Free energy of a lattice gas with plaquette interactions

Each site of the infinite square lattice is empty (0) or occupied (1). Every 2×2 block has Boltzmann weight 1 with no particle or three particles; 2 with four particles; and is otherwise forbidden. Bound κ = lim Z^(1/N), where Z sums these weights on a rectangle of N sites with free boundaries. The free energy per site is −kT ln κ.

Bounds are rounded outwards (lower ones down, upper ones up), and the gaps between them come from the printed numbers.

Let λₙ and μₙ be the growth factors of Z per row on an open strip and on a cylinder, with rows of n sites. Building Z column by column instead uses a matrix S that is symmetric, because the weights are mirror symmetric. Rayleigh's principle for S, with half of a strip as trial vector, gives κ^(n−m) ≥ λₙ/λₘ for odd m < n, and tr Sⁿ gives κⁿ ≤ μₙ for even n (Calkin–Wilf).

Each growth factor is the top eigenvalue of a transfer matrix T. Rows equivalent under spatial symmetry form one class, as do those joined by a slash, which continue alike. Entry (i, j) sums the weights of all rows of class j that can follow one of class i. Rows that are forbidden, or that nothing can follow, are left out.

Strip of 1, on 0, 1: T = [1 1; 1 1], so λ₁ = 2.
Strip of 2, on 00, 01, 11: T = [1 0 0; 0 0 1; 0 2 2] has the characteristic factor x² − 2x − 2, so λ₂ = 1 + √3 ≈ 2.7321.
Cylinder of 2, joined both ways round, on 00, 01, 11: T = [1 0 0; 0 0 1; 0 2 4] has the characteristic factor x² − 4x − 2, so μ₂ = 2 + √6 ≈ 4.4495.
Strip of 3, on 000, 010/101, 011, 111: T = [1 0 0 0; 0 0 0 1; 0 0 1 2; 0 2 4 4] has the characteristic factor x³ − 5x² − 6x + 2, so λ₃ ≈ 5.9517.
Cylinder of 3, on 000, 011, 111: T = [1 0 0; 0 0 2; 0 6 8] has the characteristic factor x² − 8x − 12, so μ₃ = 4 + 2√7 ≈ 9.2915.
Strip of 4, on 0000, 0101, 0110, 0111, 1011, 1111: T = [1 0 0 0 0 0; 0 0 0 0 0 1; 0 0 0 0 0 2; 0 0 0 2 1 4; 0 0 0 1 0 2; 0 2 2 8 4 8] has the characteristic factor x⁴ − 10x³ − 31x² + 4x + 6, so λ₄ ≈ 12.459.
Cylinder of 4, on 0000, 0101, 0111, 1111: T = [1 0 0 0; 0 0 0 1; 0 0 1 4; 0 2 16 16] has the characteristic factor x³ − 17x² − 50x + 2, so μ₄ ≈ 19.552.
Strip of 5, on 00000, 01010/10101, 01011, 01101, 01110, 01111, 10111, 11011, 11111: T = [1 0 0 0 0 0 0 0 0; 0 0 0 0 0 0 0 0 1; 0 0 0 0 0 1 0 0 2; 0 0 0 0 0 0 0 0 2; 0 0 0 0 0 0 0 1 4; 0 0 1 0 0 4 2 2 8; 0 0 0 0 0 2 1 0 4; 0 0 0 0 1 4 0 0 4; 0 2 4 4 4 16 8 4 16] has the characteristic factor x⁶ − 20x⁵ − 160x⁴ − 88x³ + 309x² − 16x − 10, so λ₅ ≈ 26.214.
Strip of 6, on 000000, 010101, 010110/101101, 010111, 011011, 011101, 011110, 011111, 101011, 101111, 110111, 111111: T = [1 0 0 0 0 0 0 0 0 0 0 0; 0 0 0 0 0 0 0 0 0 0 0 1; 0 0 0 0 0 0 0 0 0 0 0 2; 0 0 0 0 0 0 0 2 0 1 0 4; 0 0 0 0 0 0 0 2 0 0 0 4; 0 0 0 0 0 0 0 0 0 0 1 4; 0 0 0 0 0 0 0 0 0 0 4 8; 0 0 0 2 2 0 0 8 1 4 8 16; 0 0 0 0 0 0 0 1 0 0 0 2; 0 0 0 1 0 0 0 4 0 2 2 8; 0 0 0 0 0 1 2 8 0 2 0 8; 0 2 6 8 8 8 8 32 4 16 16 32], so λ₆ ≈ 55.118.
Cylinder of 6, on 000000, 010101, 010111, 011011, 011111, 111111: T = [1 0 0 0 0 0; 0 0 0 0 0 1; 0 0 0 0 1 4; 0 0 0 0 0 4; 0 0 1 0 12 16; 0 2 24 12 96 64] has the characteristic factor x⁴ − 76x³ − 915x² + 1048x + 50, so μ₆ ≈ 86.445.
Cylinder of 8, on 00000000, 01010101, 01010111, 01011011, 01011111, 01101111, 01110111, 01111111, 11111111: T = [1 0 0 0 0 0 0 0 0; 0 0 0 0 0 0 0 0 1; 0 0 0 0 0 0 0 1 4; 0 0 0 0 0 0 0 0 4; 0 0 0 0 1 0 0 12 16; 0 0 0 0 0 0 0 8 16; 0 0 0 0 0 0 1 8 16; 0 0 1 0 12 8 4 80 64; 0 2 32 32 128 128 64 512 256] has the characteristic factor x⁶ − 338x⁵ − 17234x⁴ + 126854x³ − 83489x² − 19908x + 10498, so μ₈ ≈ 382.22.

Each eigenvalue lies between a Rayleigh quotient and the largest ratio (Tv)ᵢ/vᵢ of a positive vector (Collatz–Wielandt), and what follows uses those enclosures unrounded, or the exact values. The table takes the best m, and gives the least gap so far in ln κ over the estimated entropy, Δ ≈ 0.164 per site.
n | m | κ ≥ | κ ≤ | gap/Δ | time
2 | 1 | 1.3660 | 2.1094 | 265% | <0.01 s
3 | 1 | 1.7250 | – | 123% | <0.01 s
4 | 3 | 2.0934 | 2.1029 | 2.8% | <0.01 s
5 | 3 | 2.0987 | – | 1.2% | <0.01 s
6 | 5 | 2.10259 | 2.10276 | 0.049% | <0.01 s
7 | 5 | 2.102686 | – | 0.021% | <0.01 s
8 | 7 | 2.1027559 | 2.1027590 | 0.00090% | <0.01 s
9 | 7 | 2.1027576 | – | 0.00041% | <0.01 s
10 | 9 | 2.102758852 | 2.102758905 | 1.5×10⁻⁵% | <0.01 s
11 | 9 | 2.102758881 | – | 7.0×10⁻⁶% | <0.01 s
12 | 11 | 2.10275890368 | 2.10275890462 | 2.7×10⁻⁷% | 0.01 s

Parity matters here: λ₃/λ₂ = 2.178 exceeds κ and μ₃^(1/3) = 2.10230 is below κ.

Altogether 0.74325024615 ≤ ln κ ≤ 0.74325024661. With all weights raised to the powers 1 ∓ 0.00005, μ₁₂ gives κ ≤ 2.10269802940 and κ ≤ 2.10281978273. As ln κ is convex in that power, chords to κ ≥ 2.10275890368 bound its slope, the mean log weight per site: 0.579002 ≤ ⟨ln w⟩ ≤ 0.579032. So the entropy has 0.164218 ≤ ln κ − ⟨ln w⟩ ≤ 0.164249.